How much frustration a ferromagnet on the square-kagome lattice with the diagonals of its squares survives, J = (−1, −1, J₃)

Spins 1/2 sit on the infinite square-kagome lattice with the diagonals of its squares. Its 2D cell has six sites (A1 to A4, B1, B2), and B2(−1,0) is B2 shifted by (−1,0) cells. Each cell's 14 bonds form three symmetry classes:
class 1, J₁ = −1: A1–B1, A1–B2(−1,0), A2–B1(0,−1), A2–B2, A3–B1(0,−1), A3–B2(−1,0), A4–B1, A4–B2 (making a connected net)
class 2, J₂ = −1: A1–A3, A1–A4, A2–A3, A2–A4 (making squares)
class 3, J₃ > 0: A1–A2, A3–A4 (diagonals, making dimers)
H = Σ J Sᵢ·Sⱼ counts each bond once, with ħ = 1. Bound J₃*, the largest J₃ at which the fully polarized state is a ground state.

Bounds are rounded outwards (lower ones down, upper ones up). Gaps and percentages come from the printed bounds.

Let p₁, p₂, p₃ average the singlet projector Π = 1/4 − S·S by class. A cell's energy exceeds the polarized state's by 8p₁ + 4p₂ − 2J₃p₃. Three spins obey aΠ₁₂ + bΠ₂₃ ≥ Π₁₃/(1/a + 1/b) for a, b > 0, like conductances in series. The path A1–A4–A2 spans a class-3 bond. Sharing each ferromagnetic coupling among that path's symmetry copies gives 1 to each of its two class-2 bonds. So J₃* ≥ 1/(2 × 1) = 1/2.

To test a magnon, tilt the spins by small angles proportional to u = 1, −1, −1, 1, 1, 0 on A1, A2, A3, A4, B1, B2, changing sign with each step along the second axis. A bond's Π is then proportional to (Δu)², and by class Σ(Δu)² is 4 × 1² = 4, 2 × 2² = 8 and 2 × 2² = 8. So J₃* ≤ (4 + 8)/8 = 3/2 = 1.5.

Each of these optimized states lies below the polarized one for J₃ over its entry, by interval arithmetic.
state | J₃* ≤
two magnons over 3000 nearby relative positions, with Bloch phases (0°, 0°) per cell | 1.175
three magnons over 9000 nearby relative positions, with Bloch phases (0°, 0°) per cell | 1.196
four magnons over 12000 nearby relative positions, with Bloch phases (0°, 0°) per cell | 1.176
one 14-site and one 10-site cluster, repeated by (2,0) (1,−2), with p₃ = 0.86 | 1.115
one 14-site and one 10-site cluster joined by five 4-site gates, repeated by (2,0) (1,−2), with p₃ = 0.87 | 1.088

Spread the coefficients of 8p₁ + 4p₂ − 2J₃p₃ over a cluster to make an operator W, perhaps with added terms whose weights cancel over equivalent places. If W ≥ 0, then summing its symmetry copies shows that no state lies below the polarized one, so J₃* ≥ J₃. Here are six of 50 clusters tried with tuned weights, each the best trade-off of bound and simplicity in its size range, except V, picked as a weaker contrast:
I, A1 with its five neighbours: A1, A2, A3, A4, B1, B2(−1,0)
II, a tetrahedron with its four neighbours: A1, A2, A3, A4, B1, B2, B1(0,−1), B2(−1,0)
III, a class-3 bond with its six neighbours and three further sites: A1, A2, A3, A4, B1(0,−1), B1, B2(−1,0), B2, A1(0,−1), A4(0,−1), A2(−1,0)
IV, a class-3 bond with its six neighbours and five further sites: A1, A2, A3, A4, B1(0,−1), B1, B2(−1,0), B2, A1(0,−1), A4(0,−1), A1(1,0), A3(1,0), A2(−1,0)
V, B1 with its four neighbours and eight further sites: B1, A1, A4, A2(0,1), A3(0,1), A2, A3, A1(0,1), A4(0,1), B2, B2(−1,0), B2(0,1), B2(−1,1)
VI, B1 with its four neighbours and ten further sites: B1, A1, A4, A2(0,1), A3(0,1), A2, A3, A1(0,1), A4(0,1), B1(0,1), B1(0,−1), B2, B2(−1,0), B2(0,1), B2(−1,1)
The table has the best J₃ at which a search by Newton's method certified each, to 0.001, with the number of free weights in brackets.
cluster | sites | equal weights | tuned weights | added pair terms | added four-site terms | gap relative to 1.088 | seconds
I | 6 | 0.908 | 0.949 (3) | 0.961 (4) | 0.969 (10) | 11% | 0.3
II | 8 | 0.969 | none free | none free | none free | 11% | 0.3
III | 11 | 0.787 | 0.987 (15) | 0.992 (40) | not run | 8.8% | 7
IV | 13 | 0.669 | 0.993 (18) | 0.993 (60) | not run | 8.7% | 30
V | 13 | 0.944 | 0.982 (4) | 0.986 (6) | not run | 9.4% | 2
VI | 15 | 0.997 | 1.001 (5) | 1.020 (10) | not run | 6.3% | 17

At J₃ = 1, number the sites of VI from 1 to 15 and share out these weights evenly:
Π, class 1, total 8: 3.1 over 1–2, 1–3, 1–4, 1–5; 2 over 2–13, 3–12, 4–14, 5–15; 1.6 over 6–11, 7–11, 8–10, 9–10; 1.3 over 6–12, 7–13, 8–15, 9–14
Π, class 2, total 4: 1 over 2–3, 4–5; 2.2 over 2–7, 3–6, 4–9, 5–8; 0.8 over 6–7, 8–9
Π, class 3, total −2: −2 over 2–6, 3–7, 4–8, 5–9
Interval Cholesky factorization proves W ≥ 0.0022 outside the polarized multiplet, where it vanishes, so J₃* ≥ 1. The table's 1.001 comes from a separate certificate at that J₃, with the weights tuned to seven decimals.

The best lower bound is the table's entry for VI with added pair terms, whose certificate isn't printed. So 1.020 ≤ J₃* ≤ 1.088. Cluster VI closes 88% of the distance from 0.5 to 1.088. The softest single magnon found would put the threshold at 1.500, which the state of one 14-site and one 10-site cluster joined by five 4-site gates proves too high by at least 0.412.